Klein–Gordon levels of a spinless particle in the cut-off Coulomb potential, from both sides

In the continuum in three dimensions (ħ = c = 1, unit mass), (E − V)²ψ = (1 − ∇²)ψ with V = −0.4/(r + 1). Bound the lowest positive E for ℓ = 0, ℓ = 1 and ℓ = 2. Errors are relative to the binding energy 1 − E.

Bounds are rounded outwards (lower ones down, upper ones up). Errors come from the printed numbers.

In each sector, and for any φ(r), completing a square gives 1 − ∇² ≥ M = 1 + φ′ + (2ℓ + 2)φ/r − φ². A solution needs (E − V)² ≥ M somewhere, and V ≤ 0, so E ≥ inf L with L = V + √M. From above, a trial energy E < 1 is at or above the level once ⟨(E − V)²⟩ ≥ 1 + ⟨p²⟩ in some state, so any reduced radial function u gives E ≤ ⟨V⟩ + √(1 + ⟨p²⟩ − ⟨V²⟩ + ⟨V⟩²). From a simple start, and with coefficients from convex optimization, each step adds the term that does best and can be rounded and proved in interval arithmetic, with near ties going to the shorter formula. A few of the others, picked by rank, are compared with it, using unrounded and uncertified optima. The tables give L at a few radii, the lower bound's error, and the time to round and prove it. Errors are measured from the middle of a validated node count's interval.

Take ℓ = 0. As V ≥ −0.4/r, N = ½ + √(0.25 − 0.16) ≈ 0.800000 gives E ≥ N/√(N² + 0.16) ≥ 0.8944 (142%).
1. With φ = 0.26, M = 0.52/r + 0.9324 and L ≥ 0.9507, tightest at r ≈ 3.8.
2. Adding e^(−0.5r) removes 82% of the error. That gain would be 96% as large with 1/(2 + r) and 51% with r/(400 + r²). With φ = 0.255 − 0.16e^(−0.5r), M = 0.51/r + 0.934975 − 0.32e^(−0.5r)/r + 0.1616e^(−0.5r) − 0.0256e^(−r) and L ≥ 0.95541, tightest at r ≈ 5.7.
3. Adding r/(25 + r²) removes 57% of the error. That gain would be 93% as large with 1/(2 + r) and 49% with r/(20 + r). With φ = 0.293 − 0.195e^(−0.5r) − 0.33r/(25 + r²), M = 0.586/r + 0.914151 − 0.39e^(−0.5r)/r + 0.21177e^(−0.5r) − 0.99/(25 + r²) + 0.19338r/(25 + r²) − 0.038025e^(−r) − 0.1287r e^(−0.5r)/(25 + r²) + 0.5511r²/(25 + r²)² and L ≥ 0.95598, tightest at r ≈ 7.5.
4. Adding e^(−2r) removes 74% of the error. That gain would be 97% as large with 1/(0.5 + r) and 56% with r/√(400 + r²). With φ = 0.292 − 0.204e^(−0.5r) − 0.3386r/(25 + r²) − 0.0858e^(−2r), φ′ + 2φ/r = 0.584/r + 0.102(r − 4)e^(−0.5r)/r − 0.3386(75 + r²)/(25 + r²)² + 0.1716(r − 1)e^(−2r)/r and L ≥ 0.9563, tightest at r ≈ 2.3 and 7.4.
A node count gives 0.9564150 < E < 0.9564151.
step | L(0.9) | L(2.7) | L(5.3) | L(9.1) | L(20) | error | time
1 | 1.0184 | 0.9525 | 0.9516 | 0.9552 | 0.9599 | 13% | 20 ms
2 | 0.95890 | 0.95646 | 0.95544 | 0.95656 | 0.96099 | 2.3% | 60 ms
3 | 0.96196 | 0.95616 | 0.95608 | 0.95603 | 0.95638 | 1.0% | 0.1 s
4 | 0.95768 | 0.95634 | 0.95638 | 0.95635 | 0.95671 | 0.26% | 0.3 s
u = r e^(−0.24r) has ⟨p²⟩ = 36/625 = 0.0576, ⟨V⟩ ≈ −0.070823 and ⟨V²⟩ ≈ 0.006543, so the root is about 1.027654 and E ≤ 0.95684 (0.97%). u = r e^(−0.264√(r² + 4)) has ⟨p²⟩ ≈ 0.0571952, ⟨V⟩ ≈ −0.0711088 and ⟨V²⟩ ≈ 0.0064104, so the root is about 1.0275414 and E ≤ 0.956433 (0.041%). The Schrödinger level, near 0.95744 with its rest mass, is too high by about 2.4%.

Take ℓ = 1. As V ≥ −0.4/r, N = ½ + √(2.25 − 0.16) ≈ 1.94568 gives E ≥ N/√(N² + 0.16) ≥ 0.9795 (25%).
1. With φ = 0.17, M = 0.68/r + 0.9711 and L ≥ 0.98299, tightest at r ≈ 11.
2. Adding r/(4 + r²) removes 96% of the error. That gain would be 94% as large with 1/(2 + r). With φ = 0.1802 − 0.1583r/(4 + r²), M = 0.7208/r + 0.96752796 − 0.7915/(4 + r²) + 0.05705132r/(4 + r²) + 0.29154111r²/(4 + r²)² and L ≥ 0.98352, tightest at r ≈ 5.2 and 16.
3. Adding 1/(0.5 + r) removes 53% of the error. That gain would be 68% as large with r/(0.25 + r²). With φ = 0.1801 − 0.072r/(4 + r²) − 0.0897/(0.5 + r), M = 0.7204/r + 0.96756399 − 0.3588/(r(0.5 + r)) + 0.03230994/(0.5 + r) − 0.36/(4 + r²) + 0.0259344r/(4 + r²) + 0.08165391/(0.5 + r)² − 0.0129168r/((0.5 + r)(4 + r²)) + 0.138816r²/(4 + r²)² and L ≥ 0.983533, tightest at r ≈ 14.
A node count gives 0.983544595 < E < 0.983544596.
step | L(4) | L(8.3) | L(14) | L(21) | L(30) | error | time
1 | 0.98822 | 0.98316 | 0.98312 | 0.98356 | 0.98398 | 3.4% | 20 ms
2 | 0.983591 | 0.983532 | 0.983521 | 0.983524 | 0.983537 | 0.15% | 0.1 s
3 | 0.983536 | 0.983547 | 0.983533 | 0.983541 | 0.983557 | 0.070% | 0.2 s
u = r² e^(−0.17r) has ⟨p²⟩ = 0.0289, ⟨V⟩ ≈ −0.0306657 and ⟨V²⟩ ≈ 0.0011644, so the root is about 1.0142367 and E ≤ 0.983571 (0.16%). u = r^2.14 e^(−0.179r) has ⟨p²⟩ ≈ 0.028027658, ⟨V⟩ ≈ −0.030271622 and ⟨V²⟩ ≈ 0.001120087, so the root is about 1.013816523 and E ≤ 0.98354491 (0.0019%).

Take ℓ = 2. As V ≥ −0.4/r, N = ½ + √(6.25 − 0.16) ≈ 2.96779 gives E ≥ N/√(N² + 0.16) ≥ 0.99103 (10%).
1. With φ = 0.124, M = 0.744/r + 0.984624 and L ≥ 0.991781, tightest at r ≈ 24.
2. Adding 1/(1 + r) removes 99% of the error. That gain would be 92% as large with r/(25 + r²). With φ = 0.127229 − 0.1188/(1 + r), M = 0.763374/r + 0.983812781559 − 0.7128/(r(1 + r)) + 0.0302296104/(1 + r) + 0.10468656/(1 + r)² and L ≥ 0.99187334, tightest at r ≈ 22 and ∞.
A node count gives 0.991873825 < E < 0.991873826.
step | L(10) | L(18) | L(27) | L(39) | L(60) | error | time
1 | 0.992725 | 0.991843 | 0.991786 | 0.991849 | 0.991954 | 1.1% | 20 ms
2 | 0.99187929 | 0.99187346 | 0.99187341 | 0.99187360 | 0.99187371 | 0.0060% | 0.1 s
u = r³ e^(−0.12r) has ⟨p²⟩ = 9/625 = 0.0144, ⟨V⟩ ≈ −0.01527476 and ⟨V²⟩ ≈ 0.00027419, so the root is about 1.00715397 and E ≤ 0.9918793 (0.067%). u = r^3.12 e^(−0.127r) has ⟨p²⟩ ≈ 0.014916720, ⟨V⟩ ≈ −0.015536739 and ⟨V²⟩ ≈ 0.000281768, so the root is about 1.007410712 and E ≤ 0.99187398 (0.0019%).

Without the node counts, the best bounds above put the steps from one of these levels to the next between 0.02710 and 0.02725, and between 0.008328 and 0.008341.